Second-order bounds on the π population of N10 in phthalonitrile

Phthalonitrile, C₈H₄N₂, has the SMILES N#Cc1ccccc1C#N, whose order numbers its heavy atoms. It is held planar, with these (y, z) in Å and their images under y → −y: N1 (2.07, 2.89), C2 (1.45, 1.91), C3 (0.71, 0.68), C4 (1.40, −0.54), C5 (0.70, −1.74). Hydrogens lie on the outer bisectors, with C–H = 1.09 Å. Ĥ is the Coulomb Hamiltonian of 8 of its 10 valence π electrons (58 electrons in all are frozen) in 8 orbitals: π₂² π₃² π₄² π₅² of Hartree–Fock (RHF) in 6-31G, and the lowest 4 of the 5 virtual π combinations closest to the STO-3G space. Its rounded integrals define a finite-basis problem, not the continuum one. Energies are in Eh, with totals counted from E(RHF) = −413.990 Eh. The Fock levels are π₂ −0.514 (23% each on C2 and C9), π₃ −0.495 (16% each on C5 and C6), π₄ −0.384 (30% each on C4 and C7), π₅ −0.375 (20% each on C3 and C8), π₆ 0.110 (21% each on C3 and C8), π₇ 0.162 (31% each on C4 and C7), π₈ 0.311 (22% each on C5 and C6) and π₉ 0.330 (24% each on C2 and C9). Percentages are uncertified weights of orbitals on atoms and, below, of vectors in excitations i → a of the RHF determinant (only the largest are listed).

ψ is the lowest of 900 ¹A₁ states (in C₂v), and A is the π population of N10, the number of electrons in its atomic orbital, averaged over its C₂v images. Operators are projected on these states. Atomic orbitals are the valence STO-3G functions, projected on all valence π orbitals, inactive ones included, and Löwdin-orthogonalized. Enclose ⟨A⟩ in ψ with a width quadratic in the error of the trial states φ: the normalized Møller–Plesset wavefunctions through a given order. A sharp floor under the second level may be used. Bounds are rounded outwards. Widths are taken from the printed bounds; other table entries, intermediate steps and diagnostics use unrounded values.

As exceptions, shares of the width and ratios quoted in the text come from the printed numbers. The bound s on the sine of φ's angle to ψ is rounded up.

The one-electron matrix of A has the rounded eigenvalues 0 (×6), 0.449, 0.457, and the frozen electrons add 0.086. Filling the unrounded ones from either end with 4 pairs gives A₋ = 0.08 ≤ A ≤ A₊ = 1.9. The second ¹A₁ level (50% π₄ → π₆), rounded down, is β = 0.191. A verified Cholesky factorization of Ĥ − β plus a rank-one term proves that only ψ lies below it (this step needs the whole matrix, and is not timed below). Let E and a be the means in φ, r = (Ĥ − E)φ, σ = ‖r‖ and f = (A − a)φ. By Temple and Eckart, the sine of φ's angle to ψ is at most s = σ/√(σ² + (β − E)²).

For x ⊥ φ, subtracting [Ĥ, |x⟩⟨φ| − |φ⟩⟨x|] from A leaves ⟨A⟩ unchanged since ψ is an eigenstate (the hypervirial theorem). In φ, the mean becomes a′ = a − 2⟨r, x⟩ and the spread ρ = ‖f − Kx‖, where K is Ĥ − E projected off φ. Splitting ψ along and across φ then puts ⟨A⟩ between a′ ∓ 2sρ + s²(A∓ − a′ ∓ 2σ‖x‖), and solving Kx ≈ f removes the term linear in s.

Order 4 has E = −0.0795 and σ = 0.01798, so s = 0.01798/√(0.01798² + 0.2705²) ≈ 0.0664. It has a = 1.06764, ‖f‖ = 0.3805 and ⟨r, f⟩ = 0.000292. On f, K has mean 0.57054 and root mean square 0.58222, so the best multiple is x = (0.57054/0.58222²) f = 1.68 f, with ρ = 0.3805×√(1 − (0.57054/0.58222)²) ≈ 0.0758. With x minimizing ρ among m vectors f, Kf, …:
m | ms | ρ | ‖x‖ | a′ | 2sρ | lower | upper
0 | – | 0.381 | 0 | 1.06764 | 0.0505 | 1.01 | 1.13
1 | 3 | 0.0758 | 0.640 | 1.06666 | 0.0101 | 1.052 | 1.081
2 | 8 | 0.0335 | 0.688 | 1.06618 | 0.00445 | 1.057 | 1.075
4 | 12 | 0.00861 | 0.709 | 1.06586 | 0.00114 | 1.060 | 1.071
8 | 16 | 0.000935 | 0.712 | 1.06574 | 0.000124 | 1.0611 | 1.0697
16 | 23 | 6.07×10⁻⁶ | 0.712 | 1.06574 | 8.06×10⁻⁷ | 1.0612 | 1.0696

At m = 8 the bounds are 1.06574 − 0.000124 − 0.00440×(0.986 + 0.026) and 1.06574 + 0.000124 + 0.00440×(0.834 + 0.026). The two terms in ρ are then 2.9% of the width, against 84% at m = 0. The last x is 22% π₂ → π₆, 17% π₃ → π₉ and 13% π₅ → π₉, and its largest contributions to a′ − a are −0.00028 (π₂ → π₆), 0.00019 (π₅ → π₉) and −0.00017 (π₄ → π₆).

Diagonalization gives 1.065721, from which these errors are counted. Each row uses the first m within 15% of its best width (before clipping to A's range), and the last column divides its width by 0.0128, the distance from RHF's 1.0785 to the uncertified true 1.0657 (A₋ or A₊ marks a bound no better than that):
φ | dimension | σ | s | error of a | of the last a′ | width at m = 0 | m used | lower | upper | relative width
RHF | 1 | 0.254 | 0.800 | 0.013 | −0.0022 | 1.8 | 2 | A₋ | A₊ | 140
order 1 | 81 | 0.106 | 0.385 | 0.012 | −0.00031 | 0.91 | 4 | 0.88 | 1.23 | 27
order 2 | 611 | 0.0560 | 0.206 | 0.0068 | 5.6×10⁻⁶ | 0.41 | 4 | 1.016 | 1.110 | 7.3
order 3 | 891 | 0.0313 | 0.116 | 0.0037 | 2.9×10⁻⁵ | 0.21 | 8 | 1.051 | 1.078 | 2.1
order 4 | 900 | 0.0180 | 0.0664 | 0.0019 | 1.7×10⁻⁵ | 0.12 | 8 | 1.0611 | 1.0697 | 0.67
order 6 | 900 | 0.00591 | 0.0219 | 0.00048 | 2.9×10⁻⁶ | 0.035 | 8 | 1.06521 | 1.06616 | 0.074
order 8 | 900 | 0.00187 | 0.00690 | 0.00010 | 3.2×10⁻⁷ | 0.012 | 16 | 1.065674 | 1.065762 | 0.0069

From order 1 to order 8, s falls 56-fold, the plain width 76-fold and the corrected one 4000-fold. The RHF value, 1.0784703, is first excluded by order 3, and order 8 proves that correlation in this space lowers ⟨A⟩ by 0.012708 to 0.012797. Of the uncertified shift, −0.0128, changes of occupation (chiefly π₂ −0.039, π₄ −0.064, π₅ −0.071, π₆ +0.075 and π₇ +0.064) supply −0.0036. The other −0.0092 is off-diagonal, A_pq times the density matrix, with its largest terms from π₂–π₆ (2×0.145×(−0.0134) ≈ −0.0039), π₄–π₆ (2×0.0657×(−0.0156) ≈ −0.0020) and π₂–π₈ (2×0.141×(−0.00433) ≈ −0.0012).